Choosing moments to bound the energy of a C₁₁H₁₁ anion with one hexagon in the Hubbard model

The neutral parent is C₁₁H₁₁, with the SMILES [CH2]C(=C)c1ccc([CH2])cc1[CH2]. Its 11 carbons, numbered in that order, have one π orbital each, and the 11 bonds are 1–2–3, 4–5–6–7–8, 9–10–11, 2–4, 4–10 and 7–9. The Hamiltonian is H = −t Σ hᵢⱼ + U Σ nᵢ↑nᵢ↓, where hᵢⱼ = Σσ (c†ᵢσ cⱼσ + h.c.) hops along a bond. Here t = 1 and U = 3, so energies are in units of t.

E₀ is the lowest energy of this finite lattice model with 12 π electrons. Which of 10 families of constraints raise a lower bound on it most cheaply?

Bounds are rounded outwards (lower ones down, upper ones up). Unless stated otherwise, gaps and percentages come from the printed numbers.

The Hückel levels are ±2.303, ±1.732, ±1.303, ±1 and 0 (three times), so 12 free electrons leave an open shell, with four in the three orbitals at 0, at a total of −12.68. With the interaction, the best determinant found, which breaks spin symmetry with |n↑ − n↓| up to 0.79, gives E₀ ≤ −4.079, and a Lanczos vector of spin 0 over 213,444 determinants gives E₀ ≤ −5.091. Their difference, 1.012, serves as the correlation energy.

A ground state makes the matrix ⟨A†B⟩ positive semidefinite for A, B in any list of operators, and has ⟨A†(Σnᵢ − 12)⟩ = 0, so the least ⟨H⟩ under these conditions is a lower bound. The first list has 1, cᵢσ, nᵢ, nᵢ↑nᵢ↓, cᵢ↑cᵢ↓, the spins Sᵢ and their adjoints. Averaging over spin rotations and the symmetry (1↔3) leaves 341 unknown moments, and the bound is −9.676. No state has the optimal moments found. They make atom 2 empty, single and double with probabilities p₀ = 0.0000, p₁ = 0.9998 and p₂ = 0.0002, for which Cauchy–Schwarz limits √(⟨h₁₂⟩² + ⟨h₂₃⟩² + ⟨h₂₄⟩²) to √(8p₁)(√p₀ + √p₂) = 0.04, yet they have √(1.280² + 1.280² + 0.799²) = 1.98.

At atom 2 the equations of motion are
  [c₂↑, H] = −c₁↑ − c₃↑ − c₄↑ + 3n₂↓c₂↑,
  [n₂↓c₂↑, H] = 3n₂↓c₂↑ − (n₂↓c₁↑ − S⁻₂c₁↓ + c†₁↓c₂↑c₂↓) − (n₂↓c₃↑ − S⁻₂c₃↓ + c†₃↓c₂↑c₂↓) − (n₂↓c₄↑ − S⁻₂c₄↓ + c†₄↓c₂↑c₂↓).
They suggest some of these 10 candidates, each taken together with adjoints, spin-rotated images and i ↔ j:
- Hubbard operators: nᵢ↓cᵢ↑ on the 11 atoms
- bond hops: c†ᵢσ cⱼσ′ on the 11 bonds
- spin-dressed electrons: Sᶻᵢcⱼ↑ + S⁻ᵢcⱼ↓ on the 11 bonds
- pair-dressed holes: c†ⱼ↓cᵢ↑cᵢ↓ on the 11 bonds
- spin-3/2 operators: S⁺ᵢcⱼ↓ on the 11 bonds
- spin-dressed Hubbard operators: Sᶻᵢ(nⱼ↓ − ½)cⱼ↑ + S⁻ᵢ(nⱼ↑ − ½)cⱼ↓ on the 11 bonds
- distant spin dressings: Sᶻᵢcₖ↑ + S⁻ᵢcₖ↓ on the 15 pairs i, k two bonds apart
- distant pair dressings: c†ₖ↓cᵢ↑cᵢ↓ on the 15 pairs i, k two bonds apart
- two-site density matrices: ρ ⪰ 0 on the 11 bonds
- three-site density matrices: ρ ⪰ 0 on the 15 connected triples

Each round tries every candidate left. The table gives the share of the remaining gap that it closes, and in brackets the moments that it adds. Of those that close at least 2% and a third of the round's largest share, the best per added moment is kept. A row ends when its family is kept, and too large means over 3500 moments. We stop after six rounds. Figures for sets whose bounds aren't printed use unrounded values.

candidate | round 1 | round 2 | round 3 | round 4 | round 5 | round 6
Hubbard operators | 76% (137) | 66% (107)
bond hops | 67% (433) | 56% (413) | 8% (413) | 6% (372) | 1% (290) | 0.1% (290)
spin-dressed electrons | 0% (362) | 41% (332) | 51% (494)
pair-dressed holes | 43% (339) | 23% (319) | 10% (481) | 16% (750) | 15% (600) | 7% (856)
spin-3/2 operators | 0% (244) | 6% (224) | <0.1% (224) | 12% (128) | 0% (128) | 0% (128)
spin-dressed Hubbard operators | 0% (416) | 14% (386) | 12% (494) | 28% (696) | 22% (600)
distant spin dressings | 0% (577) | 10% (577) | 40% (722) | 41% (1130) | 31% (1076) | too large
distant pair dressings | 0.1% (537) | 3% (537) | 6% (729) | 7% (1117) | 10% (1036) | too large
two-site density matrices | 31% (30)
three-site density matrices | 62% (997) | 45% (967) | 37% (926) | 32% (776)

round | added | moments | largest block | seconds for the kept set | E₀ ≥ | gap/correlation energy
1 | two-site density matrices | 371 | 20 | 0.3 | −8.236 | 311%
2 | Hubbard operators | 478 | 20 | 0.3 | −6.163 | 106%
3 | spin-dressed electrons | 972 | 40 | 1.8 | −5.621 | 52%
4 | three-site density matrices | 1748 | 40 | 4.6 | −5.453 | 36%
5 | spin-dressed Hubbard operators | 2348 | 60 | 9.0 | −5.375 | 28%
6 | pair-dressed holes | 3204 | 80 | 16 | −5.354 | 26%

The spin-dressed electrons work together with the two-site density matrices: they raise the bound by under 0.001 in round 1, but by 1.274 in round 2. Once the Hubbard operators are in, the gain from bond hops falls from 1.748 to 0.086. Leaving one family out of the final set multiplies its gap by 1.00 (two-site density matrices), 2.1 (Hubbard operators), 1.93 (spin-dressed electrons), 1.33 (three-site density matrices), 1.17 (spin-dressed Hubbard operators) and 1.08 (pair-dressed holes).

Here are some uncertified moments of the optima found, beside the symmetry-averaged trial state's. Spin correlations are left out where the energy needn't fix them yet.

moment | round 1 | round 2 | round 6 | trial state
⟨n₁⟩ | 1.161 | 1.057 | 1.058 | 1.050
⟨n₂⟩ | 1.056 | 1.100 | 1.067 | 1.065
⟨n₄⟩ | 1.076 | 1.129 | 1.133 | 1.194
⟨n₅⟩ | 0.989 | 1.097 | 1.075 | 1.082
⟨n₆⟩ | 1.053 | 1.101 | 1.107 | 1.145
⟨n₇⟩ | 1.051 | 1.110 | 1.093 | 1.074
⟨n₈⟩ | 1.158 | 1.068 | 1.096 | 1.096
⟨n₁↑n₁↓⟩ | 0.182 | 0.099 | 0.115 | 0.109
⟨n₂↑n₂↓⟩ | 0.128 | 0.219 | 0.199 | 0.199
⟨n₄↑n₄↓⟩ | 0.097 | 0.203 | 0.236 | 0.290
⟨n₅↑n₅↓⟩ | 0.064 | 0.182 | 0.188 | 0.202
⟨n₆↑n₆↓⟩ | 0.097 | 0.172 | 0.202 | 0.238
⟨n₇↑n₇↓⟩ | 0.102 | 0.224 | 0.220 | 0.208
⟨n₈↑n₈↓⟩ | 0.174 | 0.107 | 0.146 | 0.151
⟨h₁₂⟩ | 1.186 | 1.146 | 1.059 | 1.055
⟨h₂₄⟩ | 1.011 | 0.832 | 0.866 | 0.833
⟨h₄₅⟩ | 1.141 | 1.066 | 1.055 | 1.056
⟨h₄,₁₀⟩ | 1.067 | 0.855 | 0.875 | 0.834
⟨h₅₆⟩ | 1.298 | 1.208 | 1.246 | 1.294
⟨h₆₇⟩ | 1.207 | 0.946 | 0.928 | 0.868
⟨h₇₈⟩ | 1.057 | 1.163 | 1.103 | 1.116
⟨S₁·S₂⟩ | – | – | −0.261 | −0.264
⟨S₂·S₄⟩ | – | – | −0.134 | −0.109
⟨S₄·S₅⟩ | – | – | −0.209 | −0.183
⟨S₄·S₁₀⟩ | – | – | −0.119 | −0.097
⟨S₅·S₆⟩ | – | – | −0.311 | −0.311
⟨S₆·S₇⟩ | – | – | −0.152 | −0.124

With the multipliers checked in interval arithmetic, the families kept give −5.354 ≤ E₀ ≤ −5.091. For other values of U, here is the bracket with the first list and Hubbard operators, and the share of it that one more family closes.

U | 1 | 2 | 4 | 8 | 16
E₀ ≤ | −9.786 | −7.276 | −3.174 | 2.872 | 12.234
E₀ ≥ | −10.220 | −8.068 | −4.499 | 1.118 | 10.345
bond hops | 7% | 6% | 5% | 3% | 2%
spin-dressed electrons | 58% | 53% | 49% | 49% | 51%
pair-dressed holes | 9% | 6% | 4% | 4% | 2%
spin-3/2 operators | 0% | 0% | 0% | 0% | 0%
spin-dressed Hubbard operators | 4% | 6% | 8% | 14% | 26%
distant spin dressings | 55% | 48% | 36% | 30% | 29%
distant pair dressings | 15% | 9% | 4% | 3% | 2%
two-site density matrices | 4% | 2% | 5% | 24% | 51%
three-site density matrices | 41% | 38% | 40% | 52% | 69%